Two qubits with XY exchange, and one mode with transverse coupling

With Pauli matrices X, Y, Z and an untruncated oscillator a, in units of a's quantum,
H = 0.5(Z₁ + Z₂) + X₁X₂ + Y₁Y₂ + a†a + (X₁ − X₂)(a + a†).
Bound the ground energy E from below, by sums of squares and by constraints on the ground state's moments.

Bounds are rounded outwards (lower ones down, upper ones up). Gaps and percentages come from the printed numbers, unless stated otherwise.

H is real and commutes with Z₁Z₂(−1)^(a†a) and the relabelling (2 → 1, 1 → 2, a → −a). A Ritz state with up to 20 quanta gives E ≤ −5.11751, which is S ≈ 3.12 below the uncoupled level at −2.000. Dropping the square A†A with A = X₁ − X₂ + a leaves −2 + 0.5(Z₁ + Z₂) + 3X₁X₂ + Y₁Y₂, so E ≥ −6.0000, a gap of 0.28 S.

Any other squares A†A may be dropped too, if what remains acts on the qubits alone. Letting A combine a, a† and qubit operators of the same symmetry gives −5.2943, closing 80% of that gap. Further terms in A, the best pair first, with the runners-up in brackets:
Z₁Z₂a and Z₁Z₂a†: −5.1672, 94% closed (in their place, the pair with Y₁Y₂a would reach about −5.1681 and that with X₁X₂a −5.2929).

Pruned and rounded, such a certificate is H = R + Σ Qᵢⱼvᵢ†vⱼ, with Q positive semidefinite and given by its lower triangle:
v = (X₁ − X₂, i(Y₁ − Y₂), i(Y₁Z₂ − Z₁Y₂), a, a†, Z₁Z₂a, Z₁Z₂a†),
Q = [0.581; −0.018, 0.005; −0.122, 0.003, 0.447; 0.511, −0.008, −0.062, 0.484; 0.054, −0.008, −0.01, 0.024, 0.029; 0.002, −0.007, 0.429, 0.024, 0.024, 0.464; −0.05, 0.007, 0.006, −0.024, −0.024, −0.024, 0.023].
Expanding reproduces H's terms with oscillators, here up to adjoints and relabelling:
X₁a: 0.511 + 0.054 + 0.429 + 0.006 = 1
a†a: 0.484 + 0.029 + 0.464 + 0.023 = 1
iY₁a: 0.008 − 0.008 = 0
X₁Z₂a: −0.007 + 0.007 = 0
iY₁Z₂a: −0.002 − 0.05 + 0.062 − 0.01 = 0
a²: 0.024 − 0.024 = 0
Z₁Z₂a²: −0.024 + 0.024 = 0
Z₁Z₂a†a: 2·0.024 − 2·0.024 = 0
What remains is R = −2.118 + 0.458(Z₁ + Z₂) + 3.056X₁X₂ + 0.522Y₁Y₂ − 0.44Z₁Z₂, whose lowest eigenvalue gives E ≥ −5.256. This short version closes 84% of the first gap.

Allowing every A that is linear in the oscillator is the same as minimizing ⟨H⟩ over moments of degree 2 with all ⟨A†A⟩ ≥ 0, and gives −5.1672. An eigenstate also has ⟨[H, O]⟩ = 0, which that optimum violates. Of the most violated cases, these four gain most, with shares from unrounded bounds:
[H, X₁a] = −1 + X₁X₂ − X₁a + iY₁a − 2iZ₁Y₂a has the mean 0.17. Imposed alone, it closes 59% of what is left.
[H, X₁X₂a²] = 2(X₁a − X₂a) − 2X₁X₂a² + i(X₁Y₂a² + Y₁X₂a²) has the mean −0.069. Imposed alone, it closes under 1% of what is left.
[H, iY₁Z₂a] = −Y₁Y₂ − Z₁Z₂ − 2X₂a + X₁Z₂a − iY₁Z₂a − 2(Y₁Y₂a² + Y₁Y₂a†a + Z₁Z₂a² + Z₁Z₂a†a) has the mean 0.17. Imposed alone, it closes under 1% of what is left.
[H, X₁Z₂a] = −Z₂ + iX₁Y₂ − 2iY₂a − X₁Z₂a + iY₁Z₂a + 2i(X₁Y₂a² + X₁Y₂a†a) has the mean −0.018. Imposed alone, it closes under 1% of what is left.
A ground state has ⟨O†[H, O]⟩ ≥ 0 as well, since O cannot lower its energy. One case limits the fourth moment:
O = a²: ⟨2(X₁a†²a − X₂a†²a) + 2a†²a²⟩ ≤ 0.

In the table O runs over the products whose commutator fits the degree, and ⟨Oᵢ†[H, Oⱼ]⟩ is a positive matrix.
constraints | moments | lower bound | gap/S | time
degree 2: squares | 19 | −5.1672 | 0.016 | 10 ms
and [H, O] | 19 | −5.1231 | 0.0018 | 10 ms
and O†[H, O] | 19 | −5.1230 | 0.0018 | 30 ms
degree 4: squares alone | 44 | −5.1672 | 0.016 | 40 ms
and O†[H, O] for O = a² | 44 | −5.1254 | 0.0025 | 20 ms
and [H, O] | 44 | −5.1192 | 5.4e-4 | 30 ms
and O†[H, O] | 44 | −5.11779* | 9.0e-5 | 0.1 s
*Proved, but the solver was too inaccurate to tell whether these constraints give more.
Squares of degree 4 alone gain nothing, as their quartic terms cannot cancel. The solver's residuals are bounded with the ground state's ‖aᵏψ‖ ≤ 2ᵏ, which follows from taking those powers for O. Maximizing ⟨H⟩ under the last row's constraints gives E ≤ −5.11708 with no trial state.

With ⟨H⟩ held below the Ritz bound, the sixth row encloses these moments of the equal mixture of ground states:
moment | first row's optimum (uncertified) | proved
⟨Z₁⟩ | −0.085 | [−0.101, −0.098]
⟨X₁X₂⟩ | −0.991 | [−0.9884, −0.9874]
⟨Y₁Y₂⟩ | −0.185 | [−0.141, −0.132]
⟨X₁a⟩ | −1.925 | [−1.95, −1.92]
⟨a²⟩ | 3.851 | [3.85, 3.89]
⟨a†a⟩ | 3.795 | [3.81, 3.89]